Ground-state bootstrap of a soft mode with two components

On the whole of ℝ², with ħ = 1, H = ½(p_x² + p_y²) + V and
  V = 0.5(x² + y²) + 0.5(x² + y²)² + x.
Bound the ground energy E₀ on both sides.

Bounds, including derived ones, are rounded outwards (lower ones down, upper ones up). Widths and growth factors come from the printed numbers, and keep two significant digits.

Expanded, V = 0.5x⁴ + x²y² + 0.5y⁴ + 0.5x² + 0.5y² + x. The ground state is invariant under y → −y. The partial derivatives of V are
  V_x = 2x³ + 2xy² + x + 1
  V_y = 2x²y + 2y³ + y
Stationarity, ⟨[H, O]⟩ = 0, gives
  O = xp_x: ⟨p_x²⟩ = 2⟨x⁴⟩ + 2⟨x²y²⟩ + ⟨x²⟩ + ⟨x⟩
  O = yp_y: ⟨p_y²⟩ = 2⟨x²y²⟩ + 2⟨y⁴⟩ + ⟨y²⟩
  O = p_x: 2⟨x³⟩ + 2⟨xy²⟩ + ⟨x⟩ + 1 = 0
So E₀ = ⟨ε⟩, with ε = 1.5x⁴ + 3x²y² + 1.5y⁴ + x² + y² + 1.5x.

Every state has ⟨O†O⟩ ≥ 0, and the ground state also has ⟨O†[H, O]⟩ ≥ 0, as O cannot lower its energy. For O = ∂_x + W, with a polynomial W, these are ⟨P⟩ ≥ 0 and ⟨N⟩ ≥ 0, where
  P = xV_x + W² − W_x, N = ½V_xx − 2WV_x + 0.5|∇W|², and likewise in the other variables.

From below:
  O = ∂_x + 0.6 + 1.4x − 0.3x² − 0.3y²: P₁ = 2.09x⁴ + 2.18x²y² + 0.09y⁴ − 0.84x³ − 0.84xy² + 2.6x² − 0.36y² + 3.28x − 1.04
  O = ∂_y + 1.5y: P₂ = 2x²y² + 2y⁴ + 3.25y² − 1.5
  ε − 0.5P₁ − 0.5P₂ = 0.455x⁴ + 0.91x²y² + 0.455y⁴ + 0.42x³ + 0.42xy² − 0.3x² − 0.445y² − 0.14x + 1.27
This equals 1.133 + vᵀGv, where the positive pivots of G's Gaussian elimination show that it is a sum of squares:
  v = (x² + y², x, 1), G = [0.455, 0.21, −0.2225; 0.21, 0.145, −0.07; −0.2225, −0.07, 0.137], pivots ≈ 0.46, 0.048, 0.0060
Hence E₀ ≥ 1.133.

From above:
  O = ∂_x + 2x + 0.1y² + 0.1xy²: N₃ = −0.4x⁴y² − 0.4x²y⁴ − 0.4x³y² − 0.4xy⁴ − 8x⁴ − 8.18x²y² + 0.005y⁴ − 0.36xy² − x² + 1.02y² − 4x + 2.5
  O = ∂_y + 1.9y − 0.1xy: N₄ = 0.4x³y² + 0.4xy⁴ − 7.6x²y² − 7.6y⁴ + 0.2xy² + 1.005x² − 0.795y² − 0.19x + 2.305
  −ε − 0.27N₃ − 0.28N₄ + 0.14V_x = 0.108x⁴y² + 0.108x²y⁴ − 0.004x³y² − 0.004xy⁴ + 0.66x⁴ + 1.3366x²y² + 0.62665y⁴ + 0.28x³ + 0.3212xy² − 1.0114x² − 1.0528y² − 0.2268x − 1.1804
This equals −1.63 + 0.108x⁴y² + vᵀGv:
  v = (xy², y², x², x, 1), G = [0.108, −0.002, −0.002, 0.033, 0.017; −0.002, 0.62665, 0.6353, 0.1436, −0.5264; −0.002, 0.6353, 0.66, 0.14, −0.54; 0.033, 0.1436, 0.14, 0.0686, −0.1134; 0.017, −0.5264, −0.54, −0.1134, 0.4496], pivots ≈ 0.11, 0.63, 0.016, 0.023, 0.0027
Hence E₀ ≤ 1.63.

Give weight 1 to x and y and weight 2 to each momentum. Both conditions, for all O up to a total weight, and stationarity, for products of two such O, form a semidefinite program in the moments. Its least and greatest ⟨H⟩ bound E₀, and its duals are checked exactly. The width between the bounds is relative to the zero-point energy, E₀ − min V ≈ 1.67.

constraints | free moments | lower | upper | width | seconds
⟨V⟩ with position moments only | 8 | −0.3554 | none | — | 0.02
weight 2, without ⟨O†[H, O]⟩ ≥ 0 | 7 | 1.16 | none | — | 0.02
weight 2 (8 operators) | 9 | 1.16 | 1.57 | 0.25 | 0.04
weight 3 (16 operators) | 19 | 1.3160 | 1.329 | 0.0078 | 0.07
weight 4 (30 operators) | 29 | 1.31750556 | 1.317530 | 1.5×10⁻⁵ | 0.2
weight 5 (50 operators) | 47 | 1.31750598 | 1.31750599 | 6.0×10⁻⁹ | 0.7

Trial states give E₀ ≤ 1.3214 (Hartree product) and E₀ ≤ 1.31750599 (44 oscillator states a variable). The bootstrap's upper bound passes the first at weight 4.

With constraints left out at weight 4, each bound's distance from the opposite end of the best interval, [1.31750598, 1.31750599], grows by the factor in brackets:

restriction | lower | upper
momenta appear in no product | 1.3117 (×14000) | 1.56 (×10000)
no O above weight 2 mixes variables | 1.3143 (×7500) | 1.3261 (×360)
⟨O†O⟩ only without momenta | 1.15 (×3.9×10⁵) | 1.3206 (×130)
no O of weight 4 acts on x | 1.31674 (×1800) | 1.3249 (×310)
no O of weight 4 acts on y | 1.31724 (×620) | 1.3243 (×280)

The same constraints bound other means. The further columns are uncertified.

mean of | certified at weight 4 | a loose optimum at weight 2, without ⟨O†[H, O]⟩ ≥ 0 | Hartree product state
x | [−0.31147, −0.31142] | −0.28 | −0.31
x² | [0.36551, 0.36555] | 0.38 | 0.36
y² | [0.27857, 0.27859] | 0.32 | 0.28
x²y² | [0.09438, 0.09441] | 0.074 | 0.10
x⁴ | [0.35183, 0.35190] | 0.29 | 0.35
p_x² | [0.94656, 0.94664] | 0.82 | 0.95

The covariance of x² and y² is in [−0.007459, −0.007410], so they are anticorrelated. O = y + 0.05xy − 0.04x²y − 0.05y³ has zero mean, ⟨O[H, O]⟩ ≤ 0.434 and ⟨O²⟩ ≥ 0.2428, so E₁ − E₀ ≤ 1.788 (diagonalization gives 1.786). The variance of y is at least 0.278, so the dipole sum rule makes its polarizability at least 4 × 0.278² ≥ 0.309.